Building Bazley's bound for ¹Σg⁺, ³Σu⁺ and ¹Σu⁺ in two electrons on four charges 3/2 (line, R = 1.5 bohr)

Two electrons move in the continuum around fixed point charges: X(1), X(2), X(3) and X(4) lie on a line in that order, with spacing R, where R = 1.5. In atomic units Ĥ = h₁ + h₂ + 1/r₁₂, with h = −∇²/2 − (3/2)/r_X(1) − (3/2)/r_X(2) − (3/2)/r_X(3) − (3/2)/r_X(4). Energies omit the Coulomb energy among the centres, 3·(9/4)/1.5 + 2·(9/4)/3 + (9/4)/4.5 = 6.5. The point group is D∞h, of whose rotations about the z axis only multiples of 45° are used to sort the states. In each of the sectors ¹Σg⁺ (totally symmetric), ³Σu⁺ (transforming like z) and ¹Σu⁺, the levels are E₀ ≤ E₁ ≤ …, with each multiplet counted once. Which configurations carry the lower bound on E₀?

Bounds are rounded outwards (lower ones down, upper ones up). Gaps and percentages come from the printed numbers.

The states of h below −0.89 are counted by the eigenvalues above 1 of its Birman–Schwinger kernel. Expanding that in 1540 Sturmians, with a bound on the rest, shows that eigenvalue number 27 is at most 0.973, so there are only 26: 6×σg + 4×σu + 3×πu + 2×πg + δg + δu + φu. Gaussian orbitals |i⟩ approximate those, and 2×σg + πg more, marked °, allow for correlation. Bounds on their residuals prove h ≥ Σ eᵢ|i⟩⟨i| − 0.89(1 − P), where P projects on all 30. These are the main ones used below, with their radius about the centre of charge, their mean inverse distance from each kind of centre (which shows where they sit) and their e:

orbital | √⟨r²⟩ | ⟨1/r_X(1)⟩ | ⟨1/r_X(2)⟩ | e
1σg | 1.22 | 0.52 | 1.17 | −3.811
1σu | 1.76 | 0.72 | 0.91 | −3.308
2σg | 2.25 | 0.90 | 0.61 | −2.717
2σu | 2.22 | 0.78 | 0.83 | −2.259
1πu | 1.9 | 0.41 | 0.62 | −2.115
3σg | 2.5 | 0.36 | 0.52 | −1.703
1πg | 2.5 | 0.44 | 0.49 | −1.688
3σu | 3.3 | 0.41 | 0.36 | −1.355
4σg | 3.7 | 0.40 | 0.39 | −1.275
7σg° | 2.9 | 0.67 | 0.67 | −0.504
8σg° | 2.8 | 0.40 | 1.07 | −0.377

Without repulsion a configuration has its bare energy, the sum of its e. A state with an electron outside P is only known to lie above −3.811 − 0.89 = −4.701, a ceiling on every bound from these orbitals. Bazley's projection restores part of the repulsion: by Cauchy–Schwarz, 1/r₁₂ is at least the operator that is (Q r₁₂ Q)⁻¹ on a set Q of configurations and 0 elsewhere, so that replacement lowers every level. A bound is set either by an eigenvalue of the matrix inside Q or by something left outside. Q starts from the lowest configuration. Each later step adds the lowest one outside if that holds the bound down, and otherwise the one that gains most at that step. The first few give a certificate: with their bare energies D on a diagonal and a rounded matrix M ≥ Q r₁₂ Q, completing squares in D + M⁻¹ − x leaves as many negative ones as there are eigenvalues below x. That is done with the exact M⁻¹ and shown rounded, without terms under 0.0005, and rounding M and x can leave it a little below the table's row for the same configurations. The conclusions use each table's last row, and not these short certificates.

¹Σg⁺ has 8·9/2 (σg⊗σg) + 4·5/2 (σu⊗σu) + 3·4/2 (πu⊗πu) + 3·4/2 (πg⊗πg) + 1·2/2 (δg⊗δg) + 1·2/2 (δu⊗δu) + 1·2/2 (φu⊗φu) = 61 configurations. From above, 256 correlated Gaussians give −6.8808, which leaves 0.7412 to recover from bare (1σg)².

added to Q | its bare energy | bound set by | E₀ ≥ | recovered
(1σg)² | −3.811 − 3.811 = −7.622 | Q's matrix | −6.979 | 86.8%
(1σu)² | −3.308 − 3.308 = −6.616 | Q's matrix | −6.961 | 89.2%
1σg 2σg | −3.811 − 2.717 = −6.528 | Q's matrix | −6.947 | 91.1%
1σg 3σg | −3.811 − 1.703 = −5.514 | Q's matrix | −6.940 | 92.0%
1σu 2σu | −3.308 − 2.259 = −5.567 | Q's matrix | −6.935 | 92.7%
(1πu)² | −2.115 − 2.115 = −4.230 | Q's matrix | −6.931 | 93.2%
1σg 8σg° | −3.811 − 0.377 = −4.188 | Q's matrix | −6.929 | 93.5%
all 61 |  | Q's matrix | −6.913 | 95.7%

For the first three, with x = −6.948:

rows of M | rows of M⁻¹, to four decimals | diagonal of D + M⁻¹ − x
1.555  −0.468  0.443 | 0.7086  0.1197  −0.1036 | 0.0346
−0.468  2.193  −0.667 | 0.1197  0.5212  0.1304 | 0.8532
0.443  −0.667  2.259 | −0.1036  0.1304  0.5015 | 0.9215

The quadratic form is about 0.922(v₃ − 0.112v₁ + 0.142v₂)² + 0.835(v₂ + 0.161v₁)² + 0.0014v₁². Outside Q nothing is below 1σu 2σu at −5.567, so E₀ ≥ −6.948, against the table's −6.947.

³Σu⁺ has 8·4 (σg⊗σu) + 3·3 (πu⊗πg) + 1·1 (δg⊗δu) = 42 configurations. From above, 256 correlated Gaussians give −6.6611, which leaves 0.4579 to recover from bare 1σg 1σu.

added to Q | its bare energy | bound set by | E₀ ≥ | recovered
1σg 1σu | −3.811 − 3.308 = −7.119 | Q's matrix | −6.704 | 90.6%
1σu 2σg | −3.308 − 2.717 = −6.025 | Q's matrix | −6.685 | 94.8%
1σg 2σu | −3.811 − 2.259 = −6.070 | Q's matrix | −6.680 | 95.9%
2σg 2σu | −2.717 − 2.259 = −4.976 | Q's matrix | −6.677 | 96.5%
1σu 4σg | −3.308 − 1.275 = −4.583 | Q's matrix | −6.676 | 96.7%
1πu 1πg | −2.115 − 1.688 = −3.803 | Q's matrix | −6.675 | 97.0%
1σu 7σg° | −3.308 − 0.504 = −3.812 | Q's matrix | −6.674 | 97.2%
all 42 |  | Q's matrix | −6.669 | 98.3%

For the first three, with x = −6.683:

rows of M | rows of M⁻¹, to four decimals | diagonal of D + M⁻¹ − x
2.42  −0.68  0.42 | 0.4488  0.0886  −0.0615 | 0.0128
−0.68  3.09  −0.51 | 0.0886  0.3533  0.0613 | 1.0113
0.42  −0.51  2.33 | −0.0615  0.0613  0.4537 | 1.0667

The quadratic form is about 1.067(v₃ − 0.058v₁ + 0.058v₂)² + 1.008(v₂ + 0.091v₁)² + 0.0008v₁². Outside Q nothing is below 1σg 3σu at −5.166, so E₀ ≥ −6.683, against the table's −6.680.

¹Σu⁺ has 8·4 (σg⊗σu) + 3·3 (πu⊗πg) + 1·1 (δg⊗δu) = 42 configurations. From above, 256 correlated Gaussians give −6.3317, which leaves 0.7873 to recover from bare 1σg 1σu.

added to Q | its bare energy | bound set by | E₀ ≥ | recovered
1σg 1σu | −3.811 − 3.308 = −7.119 | Q's matrix | −6.438 | 86.5%
1σg 2σu | −3.811 − 2.259 = −6.070 | Q's matrix | −6.411 | 89.9%
1σu 3σg | −3.308 − 1.703 = −5.011 | Q's matrix | −6.406 | 90.6%
1πu 1πg | −2.115 − 1.688 = −3.803 | Q's matrix | −6.401 | 91.2%
1σu 2σg | −3.308 − 2.717 = −6.025 | Q's matrix | −6.397 | 91.7%
2σg 2σu | −2.717 − 2.259 = −4.976 | Q's matrix | −6.394 | 92.1%
1σg 3σu | −3.811 − 1.355 = −5.166 | Q's matrix | −6.392 | 92.3%
all 42 |  | Q's matrix | −6.374 | 94.6%

For the first three, with x = −6.407:

rows of M | rows of M⁻¹, to four decimals | diagonal of D + M⁻¹ − x
1.469  −0.541  −0.191 | 0.7558  0.1849  0.0537 | 0.0438
−0.541  2.230  −0.062 | 0.1849  0.4939  0.0227 | 0.8309
−0.191  −0.062  2.900 | 0.0537  0.0227  0.3489 | 1.7449

The quadratic form is about 1.745(v₃ + 0.031v₁ + 0.013v₂)² + 0.831(v₂ + 0.222v₁)² + 0.0013v₁². Outside Q nothing is below 1σu 2σg at −6.025, so E₀ ≥ −6.407, against the table's −6.406.

Taking out of the full Q every configuration with an orbital of one symmetry lowers the bounds by:

orbitals | ¹Σg⁺ | ³Σu⁺ | ¹Σu⁺
σg | 0.709 (to bare (1σg)²) | 0.450 (to bare 1σg 1σu) | 0.745 (to bare 1σg 1σu)
σu | 0.022 | 0.450 (to bare 1σg 1σu) | 0.745 (to bare 1σg 1σu)
πu | 0.006 | 0.002 | 0.009
πg | 0.001 | 0.002 | 0.009
δg | under 0.001 | under 0.001 | under 0.001
δu | under 0.001 | under 0.001 | under 0.001
φu | under 0.001 | unused | unused

The full bounds took 31 s. In the vector that attains each (uncertified), the slack comes from the projected repulsion and from replacing h by e. Those two parts reach from the unrounded bound up to that vector's own true energy, and so need not add up to the gap to the Gaussians' upper bound. That gap is also given relative to the ionization energy (the ion's ground energy, from a separate trial function, less this level's upper bound: −3.810 + 6.880 = 3.070 for ¹Σg⁺, −3.810 + 6.661 = 2.851 for ³Σu⁺, −3.810 + 6.331 = 2.521 for ¹Σu⁺).

sector | leading weights | true − projected repulsion | ⟨h₁ + h₂⟩ − bare | gap
¹Σg⁺ | (1σg)² 0.927, (1σu)² 0.040, 1σg 2σg 0.028 | 0.6672 − 0.6285 = 0.0387 | 0.0029 | 0.0322 (1.0%)
³Σu⁺ | 1σg 1σu 0.981, 1σu 2σg 0.012, 1σg 2σu 0.0050 | 0.4356 − 0.4295 = 0.0061 | 0.0025 | 0.0079 (0.28%)
¹Σu⁺ | 1σg 1σu 0.927, 1σg 2σu 0.057, 1σu 2σg 0.010 | 0.7195 − 0.6638 = 0.0557 | 0.0026 | 0.0423 (1.7%)